Bounds on ground-state correlations in the spinless model with two repulsions on the honeycomb bilayer at n = 1/2

Spinless fermions move on an infinite two-dimensional lattice with sites A, B, C and D in each cell. Each cell's bonds, with the far end's cell offset in brackets, are of three types:
  α: A–B, C–D, B–A(1,0), D–C(1,0), B–A(0,1), D–C(0,1), with t = 1, V = 1
  β (between the layers): A–C, B–D, with t = 1, V = 1
  γ (farther pairs): A–D, B–C, B–C(1,0), D–A(1,0), B–C(0,1), D–A(0,1), with t = 0, V = 0.25
Each site has seven bonds.

  H = Σ_bonds [−t T_ij + V q_i q_j],

with T_ij = c†_i c_j + h.c. and q_i = n_i − ½. There are n = 1/2 fermions per site, or 2 per cell, and e is the ground-state energy per site. What can be proved about ⟨q(A00) q(D00)⟩ and ⟨T(A00,C00)⟩ and about other local means, in any ground state averaged over the translations and point symmetries of H? Sites are named by position, so B10 is site B of cell (1,0).

Bounds and proved ranges are rounded outwards (lower ends down, upper ends up). Percentages and ratios come from the printed numbers.

Averaging also over the particle–hole symmetry changes none of the means bounded here. The state's expectation values (moments) have the given density, and obey four more kinds of constraint. Minimizing and maximizing a mean over all symmetric moments that do so is a semidefinite program, whose dual certifies the range.

Positivity: ⟨O†O⟩ ≥ 0 for every O on one bond, and for all linear combinations of the following. Operators are taken from windows: those of radius 0 to 3, counted in bonds, around the site A00 hold 1, 8, 20 and 38 sites. The largest supplies c_i. That of radius 2 supplies n_i; c†_i c_j; c_i c_j; q_i c_j. Here a pair i, j is a bond. Adjoints are included. Positivity is also imposed for all O on the sites A00 B00 C00 D00 A01 C01 A10. These involve 517 moments and give e ≥ −1.0060.

Energy: a ground state lies below every trial state. Uncorrelated sites, filled at random, have energy 0. A Hartree–Fock state (densities that differ by up to 0.49 on equivalent sites) gives e ≤ −0.9413. Separate strips holding 6/7 of the bonds, in matrix-product states of bond dimension 50, give e ≤ −0.8931. So the moments' energy is held below −0.9413.

Stationarity: ⟨[H, O]⟩ = 0 for every number-conserving O. A search among O of low degree gave six independent equations with no new moments, raising the bound to −1.0056.

Stability: the state is a ground state of H − μN for some chemical potential μ, so ⟨O†[H − μN, O]⟩ ≥ 0. This is imposed for linear combinations of one-site operators from the window of radius 2. Particle–hole symmetry allows μ = 0, so they may add or remove particles. For Hermitian O it is the sum rule ⟨[O, [H, O]]⟩ ≥ 0:
  O = q(A00) gives 3⟨T(A00,B00)⟩ + ⟨T(A00,C00)⟩ ≥ 0.

The table has the proved ranges as constraints are added, and then as some are weakened again.
constraints | ⟨q(A00) q(D00)⟩ | ⟨T(A00,C00)⟩ | seconds
single bonds and energy | −0.250 to 0.250 | −1.000 to 1.000 | <0.1
positivity and energy | −0.084 to 0.137 | −0.019 to 0.552 | 4
+ stationarity | −0.064 to 0.106 | −0.017 to 0.544 | 4
+ stability | −0.064 to 0.106 | −0.017 to 0.544 | 4
no energy ceiling | −0.140 to 0.169 | −0.189 to 0.837 | 3
no energy ceiling and no stability | −0.204 to 0.250 | −0.967 to 0.966 | 3
For ⟨q(A00) q(D00)⟩, stationarity narrows the range by 23%. With no ceiling it is 1.8 times as wide, and there stability cuts 32% of the range. For ⟨T(A00,C00)⟩, stationarity narrows the range by 1.8%. With no ceiling it is 1.8 times as wide, and there stability cuts 47% of the range.

With all constraints, the proved ranges are these, beside uncertified values.
mean | bonds apart | proved range | best trial state
⟨T(A00,C00)⟩ | 1 | −0.017 to 0.544 | 0.255
⟨T(A00,B00)⟩ | 1 | 0.314 to 0.533 | 0.426
⟨T(A00,C01)⟩ | 2 | −0.191 to 0.020 | −0.077
⟨q(A00) q(D00)⟩ | 1 | −0.064 to 0.106 | 0.057
⟨q(A00) q(C00)⟩ | 1 | −0.145 to 0.050 | −0.076
⟨q(A00) q(B00)⟩ | 1 | −0.151 to −0.044 | −0.105
⟨q(A00) q(A01)⟩ | 2 | −0.047 to 0.127 | 0.059
⟨q(A00) q(C01)⟩ | 2 | −0.122 to 0.084 | −0.061

The energy itself is known to 6.8% of the 0.9413 gained over the uncorrelated sites: −1.0056 ≤ e ≤ −0.9413.